A nuclear rotor with two frozen quasiparticles at spin 11: bounds from sums of squares

A rigid core with rotational constants a_k = 1, 6, 2 carries a fixed angular momentum j = (9/2, 0, 9/2). Its energy is Σ a_k (S_k − j_k)², less the constant 60.75. On the 23 states of S = 11, with [S_x, S_y] = iS_z,
H = S_x² + 6 S_y² + 2 S_z² − 9 S_x − 18 S_z.
Bound the lowest eigenvalue E.

Bounds are rounded outwards (lower ones down, upper ones up). Gaps and percentages come from the printed numbers, unless stated otherwise.

A coherent state along the unit vector n has ⟨S_x²⟩ = 115.5 n_x² + 5.5, so ⟨H⟩ = 115.5 n_x² + 693 n_y² + 231 n_z² − 99 n_x − 198 n_z + 49.5. At n = (√0.6864, 0, 0.56), E ≤ 8.33. At the unrounded minimum the curvatures of ⟨H⟩/S are 25.22 and 115.9, so harmonic fluctuations would lower its 8.316 by (√115.9 − √25.22)²/4, to 0.068 (uncertified). With m the projection on the unrounded best n, the states m = 10 and 9 lie 70.6 and 136 above m = 11, and |⟨11|H|9⟩| ≈ 32.8. Mixing m ≥ 9 gives E ≤ 0.810, m ≥ 7 gives E ≤ −0.415, m ≥ 3 gives E ≤ −0.709 and m ≥ −5 gives E ≤ −0.725.

Berezin–Lieb. H is an integral over coherent-state projectors, which resolve the identity, of a function found by S_x → 12 n_x and S_x² → 12·12.5 n_x² − 6. So E is at least that function's minimum on the sphere. The function is 150 n_x² + 900 n_y² + 300 n_z² − 108 n_x − 216 n_z − 54. Adding −87 (n² − 1) and completing squares, E ≥ −54 + 87 − 54²/63 − 108²/213 ≥ −68.05.

Real squares. Adding −0.54 times the Casimir S_x² + S_y² + S_z² = 132 gives H − 71.28 = 0.46 S_x² + 5.46 S_y² + 1.46 S_z² − 9 S_x − 18 S_z. Completing each square, E ≥ 71.28 − 4.5²/0.46 − 9²/1.46 ≥ −28.23. Equality would need the sharp values S_x ≈ 9.78, S_y = 0 and S_z ≈ 6.16, against ΔS_y ΔS_z ≥ |⟨S_x⟩|/2 ≈ 4.89.

Complex squares are positive too, and bring in the commutators:
A = 0.371 S_x + 0.51 iS_y − 3.235, A†A = 0.137641 S_x² + 0.2601 S_y² − 2.40037 S_x − 0.18921 S_z + 10.465225,
B = 1.371 S_z − 2.53 iS_y − 8.745, B†B = 6.4009 S_y² + 1.879641 S_z² − 3.46863 S_x − 23.97879 S_z + 76.475025.
With −0.629 times the Casimir,
H − 83.028 = 0.371 S_x² + 5.371 S_y² + 1.371 S_z² − 9 S_x − 18 S_z = A†A/0.371 + B†B/1.371 + r S_y² − 3.235²/0.371 − 8.745²/1.371,
where r = 5.371 − 0.51²/0.371 − 2.53²/1.371 ≈ 0.0011 > 0. So E ≥ 83.028 − 3.235²/0.371 − 8.745²/1.371 ≥ −0.97.

Diagonalization gives E ≤ −0.72542, which is about 9.04 below the best coherent state's 8.316. Gaps are shares of that 9.04. The ground state's unrounded moments give ⟨A†A/0.371⟩ ≈ 0.18, ⟨B†B/1.371⟩ ≈ 0.053 and ⟨r S_y²⟩ ≈ 0.0028. The harmonic estimate is too high by 8.8%. The best sums of squares of polynomials of degree d in the spin give these bounds, beside the (uncertified) moments of their dual solutions. Each row has its own certificate, which isn't printed, so d = 1 can beat the rounded squares above.
d | operators | E ≥ | gap | ⟨S_x²⟩ | ⟨S_y²⟩ | ⟨S_z²⟩ | ⟨S_x⟩ | ⟨S_z⟩ | time
1 | 4 | −0.95710 | 2.6% | 80.74 | 2.36 | 48.90 | 8.74 | 6.39 | 20 ms
2 | 9 | −0.72589 | 0.0052% | 81.13 | 2.43 | 48.44 | 8.75 | 6.37 | 50 ms
exact | – | −0.72543 | – | 81.13 | 2.43 | 48.44 | 8.75 | 6.37 | –

For other spins, with the linear terms multiplied by S/11, the energy, that scale and each method's gap are below. The row S = 11 uses the figures above, and the others unrounded ones.
S | E ≤ | scale | Berezin–Lieb | real squares | d = 1 | d = 2
5/2 | 5.48 | 2.35 | 737% | 248% | 29% | 0.45%
11/2 | 7.90 | 4.74 | 737% | 284% | 5.7% | 0.046%
11 | −0.72 | 9.04 | 745% | 304% | 2.6% | 0.0052%
22 | −68.94 | 17.7 | 748% | 315% | 1.3% | ≤0.01%
44 | −409.27 | 34.9 | 749% | 320% | 0.63% | ≤0.01%